Combining N-representability conditions on a budget: 6 electrons in 7 orbitals of methylketene with its C3–O bond stretched to 1.55 Å

Methylketene (C₃H₄O, SMILES CC=C=O, with its heavy atoms numbered from the left), with its C3–O bond stretched from 1.17 to 1.55 Å. Its heavy atoms lie in the xy plane. Bond lengths in Å: C2–C3 1.29; C2–H8 1.08. We keep 6 electrons in 7 localized RHF/6-31G* orbitals, and freeze the other 24. Filled in the mean field: 1 = σ(C2–C3), 2 = σ(C2–H8), 3 = πz(C2–C3). Empty: 4 = π*(C3–O), 5 = πz*(C2–C3), 6 = σ*(C2–H8), 7 = σ*(C2–C3).

H = Σ h_pq E_pq + ½ Σ (pq|rs)(E_pq E_rs − δ_qr E_ps), where E_pq = a_p†a_q + b_p†b_q, and a and b annihilate up and down electrons. Our bounds are for this finite model, defined by these rounded integrals, with h_pq = h_qp, (pq|rs) = (qp|rs) = (rs|pq) and all others zero. Repulsion integrals under 12 were replaced by their mean field. All energies are in millihartree.
h11 = −3627, h22 = −3011, h33 = −2715, h44 = −2192, h55 = −2359, h66 = −2078, h77 = −2227, h12 = −142, h16 = −53, h17 = −134, h24 = 45, h26 = −334, h27 = −93, h35 = −152, h46 = −26, h47 = 15, h67 = −44
(11|11) = 773, (11|22) = 420, (11|33) = 544, (11|44) = 504, (11|55) = 521, (11|66) = 417, (11|77) = 701, (22|22) = 684, (22|33) = 391, (22|44) = 293, (22|55) = 398, (22|66) = 640, (22|77) = 452, (33|33) = 481, (33|44) = 414, (33|55) = 475, (33|66) = 381, (33|77) = 528, (44|44) = 556, (44|55) = 437, (44|66) = 280, (44|77) = 489, (55|55) = 496, (55|66) = 388, (55|77) = 531, (66|66) = 653, (66|77) = 451, (77|77) = 695
(12|12) = 19, (13|13) = 78, (14|14) = 43, (15|15) = 27, (16|16) = 18, (17|17) = 139, (23|23) = 19, (24|24) = 20, (25|25) = 23, (26|26) = 154, (27|27) = 23, (34|34) = 13, (35|35) = 135, (36|36) = 12, (37|37) = 32, (45|45) = 16, (47|47) = 35, (56|56) = 17, (57|57) = 43, (67|67) = 24
(11|17) = −18, (11|24) = 18, (11|26) = 103, (11|27) = 34, (11|35) = −17, (11|46) = −18, (22|12) = 28, (22|16) = 26, (22|17) = 76, (22|24) = −66, (22|35) = 103, (22|46) = −16, (22|47) = −12, (33|26) = 79, (33|27) = 19, (33|46) = −16, (44|17) = −93, (44|24) = 41, (44|26) = 44, (44|27) = 24, (44|35) = −99, (55|26) = 85, (55|27) = 15, (55|46) = −19, (66|12) = 19, (66|16) = 20, (66|17) = 85, (66|24) = −60, (66|26) = −14, (66|35) = 104, (66|46) = −14, (77|26) = 115, (77|27) = 23, (77|46) = −25
(12|14) = 15, (12|16) = 17, (12|17) = 12, (12|47) = −16, (12|67) = 14, (13|25) = 18, (13|56) = 13, (13|57) = 52, (14|47) = −35, (15|37) = 28, (16|67) = 17, (17|24) = −32, (17|26) = 36, (17|35) = 104, (17|46) = −12, (23|25) = 19, (23|36) = 13, (23|56) = 15, (24|35) = −34, (25|36) = 14, (25|56) = 18, (25|57) = 13, (26|35) = 36, (26|46) = −26, (27|67) = 18, (34|45) = −13, (36|56) = 14

What is the best lower bound on the energy E of the lowest singlet that we can find, if the conditions that we add to P, Q and G may cost 2500 in all? The variational 2-RDM (two-electron reduced density matrix) lower bound, or bootstrap, is a semidefinite program. Its unknowns are the one- and two-body moments (expectation values), and it minimizes ⟨H⟩ under conditions that the true state meets. The moments that it finds, the minimizer, need not be those of any state. They can be taken real, and averaged over spin rotations and the changes of orbitals' signs that leave H unchanged. We start with the sum rules ⟨N⟩ = 6, ⟨E_pq N⟩ = 6⟨E_pq⟩ and ⟨S²⟩ = 0, and with ⟨O†O⟩ ≥ 0 for every O that removes two electrons (the P condition), adds two (Q) or moves one (G).

For orbital 1, say, α1 = a1†a1, β1 = b1†b1, α1′ = 1 − α1, n1 = E11, m1 = 2 − n1, S1 is its spin, and z1 and s1 project on zero and single occupation. A configuration lists the number of electrons in each orbital. The upper bound comes from a truncated configuration-interaction (CI) trial state, here multireference CISD (up to two electrons moved from 2220000 or 2200200), at −11645.038. Its main configurations, with their weights rounded down, are 2220000 95.5%, 2200200 2.2%, 2020020 0.66%, 1210101 0.59%, 2111100 0.20%, 0220002 0.18%. We build several such states with the help of full CI, which is affordable here, and pick one with a small error. Full CI also guides the search, by showing how much is left to gain. Numbers are computed in floating point unless they are called proved. Proved bounds are rounded outwards. Unproved energies and gains can be off by 1 in their last digit, as we round them so that they add up. Working uses the printed numbers, an expectation value given without working uses the unrounded moments, and a 0 may be a small number rounded.

P, Q and G give −11651.779, which leaves a gap of 6.741. We show a few of the moments, rounded, in units of 10⁻⁴. We mostly pick ones that differ a lot from the trial state's, or that a test below depends on.
moment | meaning | trial state | minimizer
m3 | holes in πz(C2–C3) | 566 | 687
z1 | σ(C2–C3) empty | 26 | 45
m1n7 | holes in σ(C2–C3) times electrons in σ*(C2–C3) | 149 | 204
m2m3 | holes in σ(C2–H8) times holes in πz(C2–C3) | 44 | 187
m3n7 | holes in πz(C2–C3) times electrons in σ*(C2–C3) | 75 | 122
S1·S3 | spin correlation of σ(C2–C3) and πz(C2–C3) | −28 | −49
E51E73 | electrons from σ(C2–C3) to πz*(C2–C3) and from πz(C2–C3) to σ*(C2–C3) | 50 | −293
Against the trial state, the minimizer changes the terms of H that move no electrons by +9.74. Among the others, it saves most on moving two electrons from σ(C2–C3) and πz(C2–C3) to πz*(C2–C3) and σ*(C2–C3) (−3.57), then a pair from σ(C2–H8) to σ*(C2–H8) (−2.54), then two electrons from σ(C2–H8) and πz(C2–C3) to π*(C3–O) and πz*(C2–C3) (−1.96).
With K = n4 + n5 + n6 + n7 electrons excited, ⟨K(K − 1)⟩/⟨K⟩ would be 1 for double excitations alone. It is 1.04 in the trial state and 1.59 in the minimizer, whose excitations come in larger bunches.

Erdahl's T1 condition is ⟨O†O + OO†⟩ ≥ 0 for any sum O of products of three annihilators. The three-body terms cancel. T2 is like T1, but for products of a creator followed by two annihilators. The negative eigenvalues of the whole T1 matrix, over spin orbitals, add up to −1098 in those units, with most weight on products of the orbitals 256 (11%), 267 (8%), 134 (7%) and 236 (7%). Those of T2 add up to −5759, led by 3†26 (3%), 2†25 (3%), 2†23 (3%) and 1†26 (2%).

To find the numbered tests, we scan thousands of simple inequalities at the minimizer, and pick a few that it breaks, favouring short ones with a large estimated gain.

(1) The spin of σ(C2–C3) can't pair fully with πz(C2–C3) and σ*(C2–C3) at once. They have spin j ≤ 1, and its product with a spin ½ is at least −(j + 1)/2. So S1·(S3 + S7) ≥ −s1.
⟨s1 + S1·S3 + S1·S7⟩ = 62 + (−49) + (−38) = −25, which is impossible. The trial state gives 4.

(2) X = α1′ + α3′ − α7 takes integer values, so X(X − 1) ≥ 0.
⟨½X(X − 1)⟩ = ⟨α7 + α1′α3′ − α1′α7 − α3′α7⟩ = 67 + 14 − 64 − 22 = −5, which is impossible. The trial state gives 0.8.

(3) The spin of πz*(C2–C3) can couple to σ(C2–C3) only while that holds one electron, and S1·S5 is −¾ in a singlet and ¼ in a triplet. So S1·S5 ≤ ¼ s1.
⟨¼ s1 − S1·S5⟩ = ¼(62) − 23 = −7.5, which is impossible. The trial state gives 3.1.

(4) W = 2 S1·S7 + S1·S3 vanishes unless σ(C2–C3) has an unpaired electron. If only orbital 7 has one too, W ≥ −3/2, and if only 3 has, W ≥ −¾. If both have, W is ¾ in the quartet and −¾ ± ½√3 in the doublets. So, rounding down, W ≥ −(13/8) s1.
⟨(13/8) s1 + 2 S1·S7 + S1·S3⟩ = (13/8)(62) + 2(−38) + (−49) = −24.25, which is impossible. The trial state gives 9.3.

Braces limit O to some orbitals. Three sets in braces give the orbitals for each of O's three factors. Doublet or quartet limits O to that spin. We can ask that a few orbitals have a positive reduced density matrix, with only the electron numbers and spins that the other orbitals can complete. Its higher moments are new unknowns, shared with any other condition on those orbitals.
A condition's cost is its number of Lagrange multipliers: one for an equation or inequality, and r(r + 1)/2 for each spin block with r rows, which makes 3724 for P, Q and G. Its least eigenvalue is that of its matrix at the current minimizer, in the moments' units, with a row for each distinct product of operators. Its gain is the rise in the bound when we add it and solve again. A density matrix has a row for each allowed state. Higher moments are chosen to make the least eigenvalue as large as possible, even where kept conditions share them.
These are the candidates, each tried on its own. Some come from the tests. The others are of types drawn at random, with any orbitals picked from many choices for a large estimated gain, at this minimizer or at the one with another candidate added.
condition | cost | least eigenvalue | gain
(a) (1) alone | 1 | – | 0.305
(b) density matrix of {1,3,7} | 105 | −0.78 | 0.701
(c) density matrix of {1,4,7} | 105 | −1.1 | 0.383
(d) quartet T2 on {1,7}†{1,5,6,7}{3,5,6,7} | 210 | −13 | 0.819
(e) T1 on {6,7}{1,2,4}{1,2,4,6} | 423 | −19 | 0.848
(f) T2 on {1,5,7}†{3,7}{1,3,5} | 681 | −14 | 0.811
(g) T2 on {1,2,3,5,7}†{1,7}{5,7} | 750 | −14 | 0.906
(h) T1 on {2,3,4,5,6} | 875 | −28 | 1.256

Do the gains add? We try some pairs.
conditions | cost | sum of their gains | gain together
(a) and (d) | 211 | 1.124 | 0.823
(a) and (f) | 682 | 1.116 | 0.811
(b) and (d) | 315 | 1.520 | 1.023
(b) and (e) | 528 | 1.549 | 1.381
(b) and (f) | 786 | 1.512 | 0.893
(b) and (h) | 980 | 1.957 | 1.918
(c) and (e) | 528 | 1.231 | 0.963
(c) and (h) | 980 | 1.639 | 1.785
(e) and (f) | 1104 | 1.659 | 1.480
(e) and (h) | 1298 | 2.104 | 2.028
(f) and (h) | 1556 | 2.067 | 2.160
(g) and (h) | 1625 | 2.162 | 2.138
Of these pairs, (b) and (f) overlap most, by 0.619. (c) and (h) help each other most, by 0.146.

These are all the combinations that fit the budget and leave no room for another candidate.
conditions | cost | sum of their gains | gain together
(a), (b), (c), (d), (e), (f) and (g) | 2275 | 4.773 | 1.758
(a), (b), (c), (d), (e), (f) and (h) | 2400 | 5.123 | 3.039
(a), (b), (c), (d), (e), (g) and (h) | 2469 | 5.218 | 3.021
(a), (b), (f), (g) and (h) | 2412 | 3.979 | 2.300
(a), (c), (f), (g) and (h) | 2412 | 3.661 | 2.570
We keep (a), (b), (c), (d), (e), (f) and (h). Adding up the separate gains would have chosen (a), (b), (c), (d), (e), (g) and (h), and lost 0.018.

The gap is now 3.702. What is still wrong with the minimizer? The unit is now 10⁻⁵.
moment | meaning | trial state | minimizer
m1m2 | holes in σ(C2–C3) times holes in σ(C2–H8) | 116 | 792
m1n7 | holes in σ(C2–C3) times electrons in σ*(C2–C3) | 1494 | 1748
m2m3 | holes in σ(C2–H8) times holes in πz(C2–C3) | 441 | 1263
n6n7 | electrons in σ*(C2–H8) times electrons in σ*(C2–C3) | 46 | 461
E51E73 | electrons from σ(C2–C3) to πz*(C2–C3) and from πz(C2–C3) to σ*(C2–C3) | 504 | −312
Against the trial state, the minimizer changes the terms of H that move no electrons by +7.52. Among the others, it saves most on moving two electrons from σ(C2–C3) and πz(C2–C3) to πz*(C2–C3) and σ*(C2–C3) (−1.61), then a pair from σ(C2–H8) to σ*(C2–H8) (−1.17), then two electrons from σ(C2–H8) and πz(C2–C3) to π*(C3–O) and πz*(C2–C3) (−1.07).
⟨K(K − 1)⟩/⟨K⟩ is 1.38, against 1.04 in the trial state.

The negative eigenvalues of T1 add up to −3983, led by 137 (7%), 236 (6%), 127 (5%) and 126 (5%). Those of T2 add up to −21991, led by 5†35 (3%), 5†26 (3%), 2†35 (2%) and 3†35 (2%).

(5) This tests the amplitude for moving two electrons from πz(C2–C3) and πz*(C2–C3) to σ(C2–C3) and σ*(C2–C3) with the T2 operators u = b6†a1a7, v = b6†a3a5 and w = b7†a1a6, writing (u,v) for ⟨u†v + vu†⟩.
(u,u) = ⟨α1β6′α7 + α1′β6α7′⟩ = ⟨α7 + α1′β6 − α1′α7 − β6α7⟩ = 660 + 99 − 577 − 108 = 74
(v,v) = ⟨α3α5β6′ + α3′α5′β6⟩ = ⟨α5 − α3′α5 + α3′β6 − α5β6⟩ = 2963 − 2866 + 220 − 202 = 115
(w,w) = ⟨α1α6β7′ + α1′α6′β7⟩ = ⟨α6 − α1′α6 + α1′β7 − α6β7⟩ = 877 − 104 + 297 − 108 = 962
(u,v) = ⟨a1†a7†a5a3⟩ = −82
(u,w) = ⟨−a7†b7†b6a6⟩ = −197
(v,w) = 0
For O = 6u + 4v + w, (O,O) = 36(74) + 16(115) + 962 + 48(−82) + 12(−197) + 8(0) = −834, which is impossible. The trial state gives 1282.

T2′ extends T2 by letting each of its two squares add its own single annihilators, on any of the same orbitals, to O.
Leaving out each addition in turn would lose 0.000, 0.016, 0.114, 0.193, 0.337, 0.051 and 1.285. So (1) could now be dropped. For comparison, P, Q and G would leave 2.686 with all of T1 at a cost of 6958, or 0.754 with all of T2′ at a cost of 74781.

For the conditions that we kept, the Lagrange multipliers write H as a constant plus terms with nonnegative expectation values (a sum-of-squares certificate, too long to print). Rounding them and the trial state, checking in exact arithmetic and rounding the result outwards proves −11648.740 ≤ E ≤ −11645.037.
Evaluating the certificate in the trial state shows where the remaining gap is, rounded so as to add up: 0.505 in P, 0.188 in Q, 1.737 in G, 0.011 in the density matrix of {1,3,7}, 0.120 in the density matrix of {1,4,7}, 0.083 in quartet T2 on {1,7}†{1,5,6,7}{3,5,6,7}, 0.439 in T1 on {6,7}{1,2,4}{1,2,4,6}, 0.155 in T2 on {1,5,7}†{3,7}{1,3,5} and 0.464 in T1 on {2,3,4,5,6}. The other condition has under 0.001. Full CI gives −11645.649, so 0.611 of the gap is the trial state's own error.